The hyperfine ground state of a colour centre with 12 nuclei

A spin 1, S₁, has H = Σ A S₁·I (model values, MHz) with 1 × ¹⁵N (I = 1/2, A = 60), 1 × ¹³C (I = 1/2, A = 30), 2 × ¹³C (I = 1/2, A = 6), 2 × ¹³C (I = 1/2, A = 3) and 6 × ¹³C (I = 1/2, A = 1). Bound the lowest energy E₀.

Bounds are rounded outwards (lower ones down, upper ones up), term by term in the sums for δ. Errors come from the printed bounds.

E₀ is at least the sum of the minima of H's parts, and for spins a ≤ b a dot product lies between −a(b+1) and ab. Nucleus by nucleus, E₀ ≥ −60×(1/2)×(1 + 1) − 30×(1/2)×(1 + 1) − 2×6×(1/2)×(1 + 1) − 2×3×(1/2)×(1 + 1) − 6×1×(1/2)×(1 + 1) = −114.

Call the groups' total spins S₂ to S₆. A star of bonds has no sign problem, so by Perron–Frobenius the ground state has each at its largest size, K = 1/2 for S₂, 1/2 for S₃, 2×1/2 = 1 for S₄, 2×1/2 = 1 for S₅ and 6×1/2 = 3 for S₆. Lieb–Mattis gives its total spin, S = |1/2 + 1/2 + 1 + 1 + 3 − 1| = 5. The collinear state gives E₀ ≤ −1×(60×1/2 + 30×1/2 + 6×1 + 3×1 + 1×3) = −57, and group by group E₀ ≥ −60×(1/2)×(1 + 1) − 30×(1/2)×(1 + 1) − 6×1×(1 + 1) − 3×1×(1 + 1) − 1×1×(3 + 1) = −112.

Slice the couplings into nested layers, each with one coupling to a sum of spins S(…):
  30 S₁·S₂ ≥ −30×(1/2)×(1 + 1) = −30
  24 S₁·S(2,3) ≥ −24×1×(1 + 1) = −48
  3 S₁·S(2,3,4) ≥ −3×1×(2 + 1) = −9
  2 S₁·S(2,3,4,5) ≥ −2×1×(3 + 1) = −8
  S₁·S(2…6) ≥ −1×1×(6 + 1) = −7
So E₀ ≥ −102.

Split S₁ into 2 spins 1/2, and minimize each alone. For spin 1/2 and A > 0 the ground state has every group up and the central spin down, mixed with single flip-flops. Its energy is −ΣAK/2 − δ, where the secular equation reads δ = Σ A²K/(2ΣAK + 2δ − A). Here 2ΣAK = 114 and A²K = 60²×1/2 = 1800, 30²×1/2 = 450, 6²×1 = 36, 3²×1 = 9, 1²×3 = 3. The right side falls with δ, so upper and lower bounds alternate, starting from half the largest A:
  δ ≤ 30 gives δ ≥ 1800/114 + 450/144 + 36/168 + 9/171 + 3/173 ≥ 15.78 + 3.12 + 0.21 + 0.05 + 0.01 = 19.17
  δ ≥ 19.17 gives δ ≤ 1800/92.34 + 450/122.34 + 36/146.34 + 9/149.34 + 3/151.34 ≤ 19.5 + 3.68 + 0.25 + 0.07 + 0.02 = 23.52
  δ ≤ 23.52 gives δ ≥ 1800/101.04 + 450/131.04 + 36/155.04 + 9/158.04 + 3/160.04 ≥ 17.814 + 3.434 + 0.232 + 0.056 + 0.018 = 21.554
  δ ≥ 21.554 gives δ ≤ 1800/97.108 + 450/127.108 + 36/151.108 + 9/154.108 + 3/156.108 ≤ 18.537 + 3.541 + 0.239 + 0.059 + 0.02 = 22.396
So E₀ ≥ −2×(114/4 + 22.396) = −101.792.

From above, couple spins of sizes a and b to c (a ⊗ b → c), step by step. In a coupled state Sᵢ acts as gᵢS(X) (projection theorem), with g = 1 at first. Joining X to Y adds the energy G times the product S(X)·S(Y), where G = Σ A gᵢgⱼ over the bonds between them:
  Align S(2,3) to 1: g = 1/2.
  S₄ with S₅, 1 ⊗ 1 → 0: product (0 − 2 − 2)/2 = −2, G = 0, energy 0.
  S₁ with S(2,3), 1 ⊗ 1 → 0: product (0 − 2 − 2)/2 = −2, G = 60×(1/2) + 30×(1/2) = 45, energy −90.
So E₀ ≤ −90, with S = 3 carried by S₆.

Diagonalizing 19 states certifies −93.159 ≤ E₀ ≤ −93.158 MHz. Measured from the upper end, and relative to the 36.158 that it gains below the collinear state, the errors are 58% for nuclei, 52% for groups, 24% for layers, 24% for δ and 8.7% for the coupled state. At total Sᶻ = 5, ⟨Sᶻ⟩ ≈ −0.357 for S₁, 0.155 for S₂, 0.222 for S₃, 0.985 for S₄, 0.996 for S₅ and 2.999 for S₆.